A two-dimensional donor with Rashba coupling, in an in-plane Zeeman field

In effective atomic units, H = ½p² + (σ_xp_y − σ_yp_x) − ½σ_x − 1/r, with Pauli matrices σ. Enclose E, the second level with even parity under x → −x combined with σ_x, in the 2D continuum.

Bounds are rounded outwards (lower ones down, upper ones up). Gaps and percentages come from the printed numbers.

Without the attraction, H₀ has the lowest band ½p² − √((p_y − 0.5)² + p_x²). At its minimum the spin lies along the field, and the energy is E₀ = −1²/2 − 0.5 = −1. Below, a label (m, spin) stands for its normalized projection on the mirror sector, so that m = 0 with ↑ has the spinor (|↑⟩ + |↓⟩)/√2.

Giving 0.195p² to the attraction puts its second level in this sector, n = 3/2, at −(2/9)/0.39. Then the band of H₀ − 0.195p² starts at −1²/1.22 − 0.5 = −161/122. Together, E ≥ −1.8895.

To prove E ≥ ε, show that H − ε has at most one negative eigenvalue. For a share t of the kinetic energy, write H − ε = [t(p² + λ²)/2 − 1/r] + W. The bracket is diagonal in the Sturmians, which are Coulomb functions with the common exponent λ and ⟨1/r⟩ = 1. Its entries are tλn − 1, with n = radial nodes + |m| + ½, so only the first few are negative. If W ≥ 0, then W ≥ WP(PWP)⁻¹PW for any projector P (Aronszajn), and with P on a few Sturmians that leaves a finite matrix.

Now P takes all Sturmians with n ≤ N. The upper bound is Rayleigh–Ritz's in the same shells, with its own λ, and both are checked in interval arithmetic.
N | functions | λ | t | lower | upper | gap/binding | seconds, given λ
3/2 | 4 | 1.8 | 0.27 | −1.63 | −0.72 | 2.6 | 0.009
5/2 | 9 | 1.5 | 0.25 | −1.46 | −1.18 | 0.81 | 0.009
9/2 | 25 | 1.5 | 0.202 | −1.356 | −1.330 | 0.076 | 0.01
13/2 | 49 | 1.2 | 0.248 | −1.3449 | −1.3425 | 0.0070 | 0.02
19/2 | 100 | 1.2 | 0.248 | −1.343784 | −1.343734 | 1.5e-4 | 0.03
27/2 | 196 | 1.2 | 0.24 | −1.34376329 | −1.34376302 | 7.9e-7 | 0.04
The binding energy obeys 0.34376302 ≤ E₀ − E ≤ 0.34376329, and relative gaps use its lower end. The earlier lower bound falls short of the best upper one by 159% (shared kinetic energy).

Keeping only the lowest angular momenta, at N = 19/2 and the same λ, with t searched afresh:
max abs(m) | its weight in ψ at N = 27/2 (uncertified) | lower | upper
0 | 0.0396 | −2.04 | −0.72
1 | 0.3598 | −1.55 | −1.21
2 | 0.4286 | −1.431 | −1.276
3 | 0.1405 | −1.365 | −1.329
4 | 0.0269 | −1.3468 | −1.3414

The best Ritz function's moments (uncertified) are ⟨1/r⟩ ≈ 0.638, ⟨r⟩ ≈ 2.18, ⟨σ_xp_y − σ_yp_x⟩ ≈ −1.23 and ⟨σ_x⟩ ≈ 0.824.

Other levels, bounded the same way:
sector | level | lower | upper | level − E ≥ | ≤
odd mirror parity | 1 | −2.51612 | −2.51606 | −1.17236 | −1.17229
even mirror parity | 1 | −3.30678 | −3.30676 | −1.96302 | −1.96299

Varying the Zeeman field:
Zeeman field | E₀ | binding at least | at most
0 | −0.5 | 0.58113 | 0.58114
0.25 | −0.75 | 0.41189 | 0.41191
0.5 | −1 | 0.34376 | 0.34377
1 | −1.5 | 0.29349 | 0.29350
2 | −2.5 | 0.26257 | 0.26258